Four particles on a line with contact forces, of masses 1, 1, 1 and ∞

In the 1D continuum (ħ = 1), four particles with masses 1, 1, 1 and ∞ have
H = p₁²/2 + p₂²/2 + p₃²/2 − δ(x₁₂) − 6δ(x₁₃) − 2δ(x₁₄) − 4δ(x₂₃) − 3δ(x₂₄) − 3δ(x₃₄).
E is the bottom of the spectrum, with particle 4 fixed, with no exchange symmetry imposed. Here xᵢⱼ = xᵢ − xⱼ.

Final and intermediate bounds are rounded outwards (lower ones down, upper ones up). Percentage gaps come from the printed bounds.

1. Pairs. If the momentum k is conjugate to a separation x, the lowest level of ak² − gδ(x) is −g²/(4a). A sum of such terms is at least the sum of their minima, and repulsions can be dropped. If each particle splits its kinetic energy equally among its pairs, they get a = 1/3, 1/3, 1/6, 1/3, 1/6, 1/6, and E ≥ −(1/(1/3) + 36/(1/3) + 4/(1/6) + 16/(1/3) + 2·9/(1/6))/4 = −72.75.

2. Local energy. The kinks of ψ = exp(−(1/2)(|x₁₂| + 6|x₁₃| + 4|x₁₄| + 4|x₂₃| + 6|x₂₄| + 6|x₃₄|)) cancel every δ. With the particles in a given order, ψ decays along each gap at a rate that sums the coefficients across it. Let Q = Σ (change of rate at a particle)²/(its mass). With rates in units of 1/2, Hψ/ψ = −(1/8)Q. Up to symmetry the orders are
1234: rates 11, 20, 16; Q = 11² + 9² + 4² = 218
1243: rates 11, 20, 16; Q = 11² + 9² + 16² = 458
1324: rates 11, 15, 16; Q = 11² + 4² + 1² = 138
1342: rates 11, 15, 11; Q = 11² + 4² + 11² = 258
1423: rates 11, 19, 16; Q = 11² + 3² + 16² = 386
1432: rates 11, 19, 11; Q = 11² + 8² + 11² = 306
2134: rates 11, 20, 16; Q = 11² + 9² + 4² = 218
2143: rates 11, 20, 16; Q = 11² + 9² + 16² = 458
2314: rates 11, 19, 16; Q = 11² + 8² + 3² = 194
2413: rates 11, 15, 16; Q = 11² + 1² + 16² = 378
3124: rates 16, 15, 16; Q = 16² + 1² + 1² = 258
3214: rates 16, 19, 16; Q = 16² + 3² + 3² = 274
By Barta's inequality a worst order, 1243, gives E ≥ −(1/8)·458 = −57.25.

3. The same ψ as a trial state. An order's weight is its relative multiplicity (1 unless marked) over the product of its rates:
Σ weights = 1/3520 + 1/3520 + 1/2640 + 1/1815 + 1/3344 + 1/2299 + 1/3520 + 1/3520 + 1/3344 + 1/2640 + 1/3840 + 1/4864 ≤ 0.0039440,
Σ weights·Q = 218/3520 + 458/3520 + 138/2640 + 258/1815 + 386/3344 + 306/2299 + 218/3520 + 458/3520 + 194/3344 + 378/2640 + 258/3840 + 274/4864 ≥ 1.1517,
so E ≤ −(1/8)·1.1517/0.0039440 ≤ −36.50.

Result: −57.25 ≤ E ≤ −36.50. Relative to the trial state's total binding, 36.50, the gaps are 99.3% (equal shares) and 56.8% (local energy). Orders equivalent to 1243 hold 7.2% of ψ², and those equivalent to 1342, with the largest weight, hold 14.0%.

The same argument bounds each pair of fragments. Their largest Q add up to one of these values, each shown for one split:
234 and 1: 10² + 10² = 200
134 and 2: 10² + 12² = 244
124 and 3: 5² + 7² = 74
123 and 4: 7² + 3² + 10² = 158
34 and 12: 6² + 1² + 1² = 38
24 and 13: 6² + 6² + 6² = 108
23 and 14: 4² + 4² + 4² = 48
So the break-up threshold is at least −(1/8)·244 = −30.5, and the cluster is bound by at least 6.

Second case. Four particles with masses 1, 1, 1 and ∞ have
H = p₁²/2 + p₂²/2 + p₃²/2 + δ(x₁₂) − 3δ(x₁₃) − δ(x₁₄) − 6δ(x₂₃) − 2δ(x₂₄) − 2δ(x₃₄).

1. Pairs. If each particle splits its kinetic energy equally among its attractive pairs, they get a = 5/12, 1/4, 5/12, 1/4, 1/6, and E ≥ −(9/(5/12) + 1/(1/4) + 36/(5/12) + 4/(1/4) + 4/(1/6))/4 = −38.

2. Local energy. The kinks of ψ = exp(−(1/2)(−|x₁₂| + 3|x₁₃| + 2|x₁₄| + 6|x₂₃| + 4|x₂₄| + 4|x₃₄|)) cancel every δ. With rates in units of 1/2, Hψ/ψ = −(1/8)Q. Up to symmetry the orders are
1234: rates 4, 15, 10; Q = 4² + 11² + 5² = 162
1243: rates 4, 15, 13; Q = 4² + 11² + 13² = 306
1324: rates 4, 11, 10; Q = 4² + 7² + 1² = 66
1342: rates 4, 11, 9; Q = 4² + 7² + 9² = 146
1423: rates 4, 10, 13; Q = 4² + 3² + 13² = 194
1432: rates 4, 10, 9; Q = 4² + 1² + 9² = 98
2134: rates 9, 15, 10; Q = 9² + 6² + 5² = 142
2143: rates 9, 15, 13; Q = 9² + 6² + 13² = 286
2314: rates 9, 10, 10; Q = 9² + 1² = 82
2413: rates 9, 11, 13; Q = 9² + 2² + 13² = 254
3124: rates 13, 11, 10; Q = 13² + 2² + 1² = 174
3214: rates 13, 10, 10; Q = 13² + 3² = 178
By Barta's inequality the worst order, 1243, gives E ≥ −(1/8)·306 = −38.25.

3. The same ψ as a trial state.
Σ weights = 1/600 + 1/780 + 1/440 + 1/396 + 1/520 + 1/360 + 1/1350 + 1/1755 + 1/900 + 1/1287 + 1/1430 + 1/1300 ≤ 0.017115,
Σ weights·Q = 162/600 + 306/780 + 66/440 + 146/396 + 194/520 + 98/360 + 142/1350 + 286/1755 + 82/900 + 254/1287 + 174/1430 + 178/1300 ≥ 2.6415,
so E ≤ −(1/8)·2.6415/0.017115 ≤ −19.29.

Result: −38 ≤ E ≤ −19.29. Relative to the trial state's total binding, 19.29, the gaps are 97.0% (equal shares) and 98.3% (local energy). Orders equivalent to 1243 hold 7.5% of ψ², and those equivalent to 1432, with the largest weight, hold 16.2%.

The same argument bounds each pair of fragments. Their largest Q (0 for one without attraction) add up to one of these values, each shown for one split:
234 and 1: 10² + 10² = 200
134 and 2: 5² + 7² = 74
124 and 3: 1² + 5² = 26
123 and 4: 2² + 7² + 9² = 134
34 and 12: 4² = 16
24 and 13: 4² + 3² + 3² = 34
23 and 14: 6² + 6² + 2² = 76
So the break-up threshold is at least −(1/8)·200 = −25, which is too low for −19.29 to prove binding.

Third case. Four particles with masses 1, 1, 1 and ∞ have
H = p₁²/2 + p₂²/2 + p₃²/2 − 3δ(x₁₂) − 4δ(x₁₃) − 4δ(x₁₄) − 3δ(x₂₃) − δ(x₃₄).

1. Pairs. If each particle splits its kinetic energy equally among its attractive pairs, they get a = 5/12, 1/3, 1/6, 5/12, 1/6, and E ≥ −(2·9/(5/12) + 16/(1/3) + 16/(1/6) + 1/(1/6))/4 = −48.3.

2. Local energy. The kinks of ψ = exp(−(1/2)(3|x₁₂| + 4|x₁₃| + 8|x₁₄| + 3|x₂₃| + 2|x₃₄|)) cancel every δ. With rates in units of 1/2, Hψ/ψ = −(1/8)Q. Up to symmetry the orders are
1234: rates 15, 15, 10; Q = 15² + 5² = 250
1243: rates 15, 15, 9; Q = 15² + 9² = 306
1324: rates 15, 16, 10; Q = 15² + 1² + 6² = 262
1342: rates 15, 16, 6; Q = 15² + 1² + 6² = 262
1423: rates 15, 9, 9; Q = 15² + 9² = 306
1432: rates 15, 9, 6; Q = 15² + 3² + 6² = 270
2134: rates 6, 15, 10; Q = 6² + 9² + 5² = 142
2143: rates 6, 15, 9; Q = 6² + 9² + 9² = 198
2314: rates 6, 9, 10; Q = 6² + 3² + 1² = 46
2413: rates 6, 16, 9; Q = 6² + 7² + 9² = 166
3124: rates 9, 16, 10; Q = 9² + 7² + 6² = 166
3214: rates 9, 9, 10; Q = 9² + 1² = 82
By Barta's inequality a worst order, 1243, gives E ≥ −(1/8)·306 = −38.25.

3. The same ψ as a trial state.
Σ weights = 1/2250 + 1/2025 + 1/2400 + 1/1440 + 1/1215 + 1/810 + 1/900 + 1/810 + 1/540 + 1/864 + 1/1440 + 1/810 = 346/30375 ≤ 0.011391,
Σ weights·Q = 250/2250 + 306/2025 + 262/2400 + 262/1440 + 306/1215 + 270/810 + 142/900 + 198/810 + 46/540 + 166/864 + 166/1440 + 82/810 = 824/405 ≥ 2.0345,
so E ≤ −(1/8)·2.0345/0.011391 ≤ −22.32.

Result: −38.25 ≤ E ≤ −22.32. Relative to the trial state's total binding, 22.32, the gaps are 116% (equal shares) and 71.4% (local energy). Orders equivalent to 1243 hold 4.3% of ψ², and those equivalent to 2314, with the largest weight, hold 16.3%.

The same argument bounds each pair of fragments. Their largest Q add up to one of these values, each shown for one split:
234 and 1: 3² + 5² = 34
134 and 2: 12² + 6² = 180
124 and 3: 11² + 3² = 130
123 and 4: 7² + 7² = 98
34 and 12: 2² + 3² + 3² = 22
24 and 13: 4² + 4² = 32
23 and 14: 3² + 3² + 8² = 82
So the break-up threshold is at least −(1/8)·180 = −22.5, which is too low for −22.32 to prove binding.